Size consistency of a 2-RDM bound: 4 electrons in 4 orbitals of oxirane with its C1–O bond stretched to 1.60 Å, far from 4 electrons in 3 orbitals of carbon disulfide with its S1–C and C–S3 bonds stretched to 1.75 Å

A. Oxirane (C₂H₄O, SMILES C1CO1, with its heavy atoms numbered from the left), with its C1–O bond stretched from 1.39 to 1.60 Å. Bond lengths in Å: C2–O 1.39. We keep 4 electrons in 4 atom-centred combinations of RHF/6-31G* orbitals, and freeze the other 20. They are 1 = sp(C2→O), 2 = sp(O→C2), 3 = sp(C1), 4 = p(O).

B. Carbon disulfide (CS₂, SMILES S=C=S, with its heavy atoms numbered from the left), with its S1–C and C–S3 bonds stretched from 1.55 to 1.75 Å. It lies along z. We keep 4 electrons in 3 localized RHF/6-31G* orbitals, and freeze the other 34. Filled in the mean field: 5 = πy(S1–C), 6 = πx(C–S3). Empty: 7 = πx*(S1–C–S3).

H = Σ h_pq E_pq + ½ Σ (pq|rs)(E_pq E_rs − δ_qr E_ps), where E_pq = a_p†a_q + b_p†b_q, and a and b annihilate up and down electrons. Our bounds are for this finite model, defined by these rounded integrals, with h_pq = h_qp, (pq|rs) = (qp|rs) = (rs|pq) and all others zero. All energies are in millihartree.
h11 = −1759, h22 = −2726, h33 = −1560, h44 = −2292, h55 = −1230, h66 = −1230, h77 = −1124, h12 = −516, h13 = −163, h14 = −90, h23 = −236, h24 = 54, h34 = 215, h67 = 61
(11|11) = 773, (11|22) = 530, (11|33) = 350, (11|44) = 424, (22|22) = 1055, (22|33) = 413, (22|44) = 802, (33|33) = 716, (33|44) = 390, (44|44) = 827, (55|55) = 416, (55|66) = 192, (55|77) = 304, (66|66) = 416, (66|77) = 322, (77|77) = 441
(12|12) = 16, (13|13) = 3, (14|14) = 8, (23|23) = 5, (24|24) = 78, (34|34) = 10, (56|56) = 1, (57|57) = 7, (67|67) = 75
(11|12) = 36, (11|13) = −6, (11|14) = 5, (11|23) = 13, (11|24) = 20, (22|12) = 24, (22|13) = 5, (22|14) = −12, (22|23) = 11, (22|24) = −1, (22|34) = 7, (33|12) = 16, (33|13) = −2, (33|14) = −16, (33|23) = 14, (33|24) = −43, (33|34) = −7, (44|12) = 2, (44|13) = 1, (44|14) = −17, (44|23) = 10, (44|24) = −2, (44|34) = 12, (55|67) = −56, (66|67) = 47, (77|67) = −71
(12|13) = 1, (12|14) = 4, (12|23) = 3, (12|24) = 2, (12|34) = −3, (13|14) = −2, (13|23) = 1, (13|24) = −3, (13|34) = −1, (14|23) = −1, (14|24) = 5, (23|24) = −5, (23|34) = −4, (24|34) = 9, (56|57) = −2

A and B are so far apart that they don't interact, but we treat them as one system, with one electron removed, so N = 7. Does the error of a lower bound add over the two, and how cheaply can we bound the energy E of the lowest doublet to within 0.2, using no density matrix that covers a whole molecule? The variational 2-RDM (two-electron reduced density matrix) lower bound, or bootstrap, is a semidefinite program. Its unknowns are the one- and two-body moments (expectation values), and it minimizes ⟨H⟩ under conditions that the true state meets. The moments that it finds, the minimizer, need not be those of any state. They can be taken real, and averaged over spin rotations, the changes of orbitals' signs that leave H unchanged and a common phase of A's orbitals. For an open shell, averaging over rotations makes the program smaller but the bound weaker. We start with the sum rules ⟨N⟩ = 7, ⟨E_pq N⟩ = 7⟨E_pq⟩ and ⟨S²⟩ = ¾, and with ⟨O†O⟩ ≥ 0 for every O that removes two electrons (the P condition), adds two (Q) or moves one (G). At each step we try further conditions, going on to larger ones, up to a limit, if none gains much. We shortlist them by their results, and from that list keep the cheapest that meets the target, or else the cheapest that gains at least three quarters as much as the best.

For orbital 1, say, α1 = a1†a1, β1 = b1†b1, α1′ = 1 − α1, n1 = E11, m1 = 2 − n1, q1 = n1 − 1, S1 is its spin, and s1 and d1 project on single and double occupation. A configuration lists the number of electrons in each orbital. The upper bound comes from a trial state, here the lowest doublet eigenvector, at −9720.932. Its main configurations, with their weights rounded down, are 1111120 21.3%, 1102120 15.0%, 0211120 12.4%, 0202120 8.0%, 0112120 5.2%, 2011120 3.9%. Numbers are computed in floating point unless they are called proved. Proved bounds are rounded outwards. Unproved energies and gains can be off by 1 in their last digit, as we round them so that they add up. Working uses the printed numbers, an expectation value given without working uses the unrounded moments, and a 0 may be a small number rounded.

The best way to share the electrons is A with 4 electrons and spin 0, at −6783.568, and B with 3 electrons and spin ½, at −2937.364. On each alone, P, Q and G leave gaps of 1.278 and 0.176, which add up to 1.454. H has no terms that link A and B, so equally good minimizers can differ in the moments that do, and a difference or violation there may cost no energy.

Step 1. P, Q and G give −9729.276, which leaves a gap of 8.344. We show a few of the moments, rounded, in units of 10⁻⁴. We mostly pick ones that differ a lot from the trial state's, or that a test below depends on.
moment | meaning | trial state | minimizer
d7 | πx*(S1–C–S3) of B doubly occupied | 409 | 472
q5 | excess electrons in πy(S1–C) of B | 0 | 918
s4 | p(O) of A singly occupied | 5172 | 5542
s5 | πy(S1–C) of B singly occupied | 10000 | 9079
q5n7 | excess electrons in πy(S1–C) of B times electrons in πx*(S1–C–S3) of B | 0 | −368
S5·S7 | spin correlation of πy(S1–C) of B and πx*(S1–C–S3) of B | 132 | 398
E31 | an electron from sp(C2→O) of A to sp(C1) of A | 1454 | 1535
Against the trial state, the minimizer changes the terms of H that move no electrons by −42.42. Among the others, it saves most on moving an electron from sp(C2→O) of A to sp(C1) of A (−2.49), then an electron from sp(O→C2) of A to sp(C1) of A (−1.53).

From the trial state to the minimizer, A's mean number of electrons goes 4.0000 → 3.9287, its variance 0.0000 → 0.0189 and its squared spin 0.0000 → 0.0697. A's energy changes by +26.117, and B's by −34.461.

At each step we separately build a bound on each molecule's own energy, and may reserve a numbered test for one of them, even if other kinds of test promise more. To find the other numbered tests, we scan thousands of simple inequalities at the minimizer, and pick a few that it breaks, favouring short ones with a large estimated gain.

(1) X = α5 + β5 + α7 + β7 − α6′ − 1 takes integer values, so X(X − 1) ≥ 0.
⟨½X(X − 1)⟩ = ⟨1 − α5 − β5 + 2 α6′ − α7 − β7 + α5β5 − α5α6′ − β5α6′ + α5α7 + β5α7 + α5β7 + β5β7 − α6′α7 − α6′β7 + α7β7⟩ = 10000 − 5459 − 5459 + 2(1121) − 1019 − 1019 + 919 − 797 − 383 + 550 + 285 + 285 + 550 − 1011 − 449 + 472 = −293, which is impossible. The trial state gives 0.

(2) W = S6·S7 − S5·S7 vanishes unless πx*(S1–C–S3) of B has an unpaired electron. If only orbital 6 has one too, W ≥ −¾, and if only 5 has, W ≥ −¼. If both have, W is 0 in the quartet and ±½√3 in the doublets. So, rounding down, W ≥ −⅞ s7.
⟨⅞ s7 + S6·S7 − S5·S7⟩ = ⅞(1095) + (−842) − 398 ≈ −282, which is impossible. The trial state gives 53. Mixing in 282/335 ≈ 84% of the trial state would repair it, so alone it can close at most that much of the gap.

(3) Let F be the part of H on molecule A.
Diagonalizing it for each number of electrons and spin that can occur there, and rounding down to eighths, shows that F is at least: (0, 0) 0, (1, ½) −3008.875, (2, 0) −5137.5, (2, 1) −4742.375, (3, ½) −6247.125, (3, 3/2) −5412.75, (4, 0) −6783.625, (4, 1) −6407.125, (4, 2) −5548, (5, ½) −6424.25, (5, 3/2) −5902.5, (6, 0) −5494.875, (6, 1) −5419.125, (7, ½) −4025.875, (8, 0) −1907.
With X = n1 + n2 + n3 + n4 − 4, it follows that F ≥ L = −6783.625 − 536 X. This is a subsystem constraint.
As plain numbers, the minimizer has ⟨F⟩ = −6757.45 and ⟨X⟩ = −0.0713, so ⟨F − L⟩ = −6757.45 + 6783.625 + 536(−0.0713) ≈ −12.04, which is impossible. The trial state gives 0.06.

Erdahl's T1 condition is ⟨O†O + OO†⟩ ≥ 0 for any sum O of products of three annihilators. The three-body terms cancel. T2 is like T1, but for products of a creator followed by two annihilators. T2′ extends T2 by letting each of its two squares add its own single annihilators, on any of the same orbitals, to O. Braces limit O to some orbitals. Three sets in braces give the orbitals for each of O's three factors. Doublet or quartet limits O to that spin. We can ask that a few orbitals have a positive reduced density matrix, with only the electron numbers and spins that the other orbitals can complete. Its higher moments are new unknowns, shared with any other condition on those orbitals.
A condition's cost is its number of Lagrange multipliers: one for an equation or inequality, and r(r + 1)/2 for each spin block with r rows, which makes 3724 for P, Q and G. Its least eigenvalue is that of its matrix at the current minimizer, in the moments' units, with a row for each distinct product of operators. Its gain is the rise in the bound when we add it and solve again. A density matrix has a row for each allowed state. Higher moments are chosen to make the least eigenvalue as large as possible, even where kept conditions share them.
We usually include T1 or T2 on one whole molecule, drawn at random. To search for good orbitals for another condition, we estimate the gains of many choices, solve with up to three of the most promising, and list the best. Other candidates may just take the orbitals of a numbered test. In all we solve with 16 conditions, and list 10.
condition | cost | least eigenvalue | gain
(1) alone | 1 | – | 2.603
(3) alone | 1 | – | 6.608
(2) alone | 1 | – | 0.367
T2 on {6,7} | 39 | −22 | 0.110
quartet T1 on {1,2,3,4,7} | 55 | −57 | 2.336
doublet T2 on {7}†{1,3,4}{1,2,3,4} | 120 | −143 | 1.044
(2) for every choice of orbitals | 210 | – | 0.367
density matrices of {1,2,3}, {1,2,4} and {2,3,4} | 315 | −4.9 | 4.420
T2′ on {7}†{1,2,3,4}{1,2,3,4} | 372 | −144 | 1.162
T2 on {5,6,7} | 423 | −302 | 1.254
We keep (3) alone, and the gap falls to 1.736.

Step 2.
moment | meaning | trial state | minimizer
q5 | excess electrons in πy(S1–C) of B | 0 | 96
q5m6 | excess electrons in πy(S1–C) of B times holes in πx(C–S3) of B | 0 | −364
S4·S5 | spin correlation of p(O) of A and πy(S1–C) of B | 0 | −217
S5·S7 | spin correlation of πy(S1–C) of B and πx*(S1–C–S3) of B | 132 | 424
E76² | a pair from πx(C–S3) of B to πx*(S1–C–S3) of B | −3680 | −3852

A's mean number of electrons goes 4.0000 → 3.9991, its variance 0.0000 → 0.0079 and its squared spin 0.0000 → 0.0019. A's energy changes by +0.427, and B's by −2.163.

(4) An orbital that is empty or doubly occupied acts as a spin ½ (Anderson's pseudospin), which adding a pair flips. W = ¼[(n5 − 1)(n6 − 1) + (E56² + E65²)] is a product of the pseudospins of πy(S1–C) of B and πx(C–S3) of B. It is ¼ or −¾ if neither is singly occupied, and otherwise 0. So W ≤ ¼(1 − s5).
⟨¼(1 − s5) − W⟩ = ⟨¼ − ¼ q5 − ¼ s5 + ¼ q5m6 − ½ E56²⟩ = 2500 − ¼(96) − ¼(9904) + ¼(−364) − ½(4) = −93, which is impossible. The trial state gives 0.

(5) This tests the spins and occupations of molecule B with the T1 operators u = b5a6a7 and v = a5a6b7, writing (u,v) for ⟨u†v + vu†⟩.
(u,u) = ⟨β5α6α7 + β5′α6′α7′⟩ = ⟨α6′ − β5α6′ + β5α7 − α6′α7⟩ = 1131 − 439 + 308 − 1088 = −88, which is already impossible
(v,v) = ⟨α5α6β7 + α5′α6′β7′⟩ = ⟨α6′ − α5α6′ + α5β7 − α6′β7⟩ = 1131 − 510 + 308 − 470 = 459
(u,v) = ⟨−a5†b7†b5a7⟩ = 282
For O = 2u − v, (O,O) = 4(−88) + 459 − 4(282) = −1021, which is impossible. The trial state gives 258.

(6) Let F be the part of H on molecule B.
Diagonalizing it for each number of electrons and spin that can occur there shows that F is at least: (0, 0) 0, (1, ½) −1257.875, (2, 0) −2267.125, (2, 1) −2269.25, (3, ½) −2937.375, (3, 3/2) −2849, (4, 0) −3331.25, (4, 1) −3167, (5, ½) −3290.75, (6, 0) −2789.
With X = n5 + n6 + n7 − 3 and T = S5 + S6 + S7, it follows that F ≥ L = −2959.25 − 502 X + 130 X² + 29 T².
As plain numbers, the minimizer has ⟨F⟩ = −2939.53, ⟨X⟩ = 0.0009, ⟨X²⟩ = 0.0079 and ⟨T²⟩ = 0.8181, so ⟨F − L⟩ = −2939.53 + 2959.25 + 502(0.0009) − 130(0.0079) − 29(0.8181) ≈ −4.58, which is impossible. The trial state gives 0.14.

We solve with 16 conditions, and list 11.
condition | cost | least eigenvalue | gain
(4) alone | 1 | – | 0.731
(6) alone | 1 | – | 0.291
(5) with any coefficients | 3 | −207 | 0.247
doublet T1 on {7}{5,6}{5,6} | 10 | −255 | 1.497
T1 on {5,6}{5,6}{6,7} | 22 | −256 | 1.649
T1 on {5,6,7} | 37 | −260 | 1.679
(4) for every choice of orbitals | 42 | – | 0.731
T2′ on {6,7}†{5}{5,7} | 81 | −218 | 1.033
quartet T1 on {1,2,3,4,5,6} | 210 | −123 | 0.511
(5) for every choice of orbitals | 210 | – | 0.245
T2 on {5,6,7} | 423 | −312 | 1.431
We keep T1 on {5,6}{5,6}{6,7}, and the gap falls to 0.087.

In place of our additions, the density matrices of {1,2,3,4} and {5,6,7} would treat each molecule exactly, cost 1048 and leave 0.000. Since H conserves A's number of electrons, we could also fix it with further sum rules, and take the least of the bounds for all possible numbers. For those nearest the trial state's, P, Q and G alone then give −9579.577 for 3, −9722.546 for 4 and −8695.084 for 5.

Our two additions cost 23, and meet the target. Leaving out each addition in turn would lose 4.951 and 1.649. For comparison, P, Q and G would leave 0.223 with all of T1 at a cost of 6958, or 1.162 with all of T2′ at a cost of 74781.

For the member of the multiplet with Sz = S, which S₊ annihilates, instead of the average over rotations, P, Q and G alone would cost 10675 and leave an energy gap of 4.113.

For the conditions that we kept, the Lagrange multipliers write H as a constant plus terms with nonnegative expectation values (a sum-of-squares certificate, too long to print). Rounding them and the trial state, checking in exact arithmetic and rounding the result outwards proves −9721.020 ≤ E ≤ −9720.932.
Evaluating the certificate in the trial state shows where the remaining gap is, rounded so as to add up: 0.057 in (3) and 0.030 in T1 on {5,6}{5,6}{6,7}. The other conditions have under 0.001 each.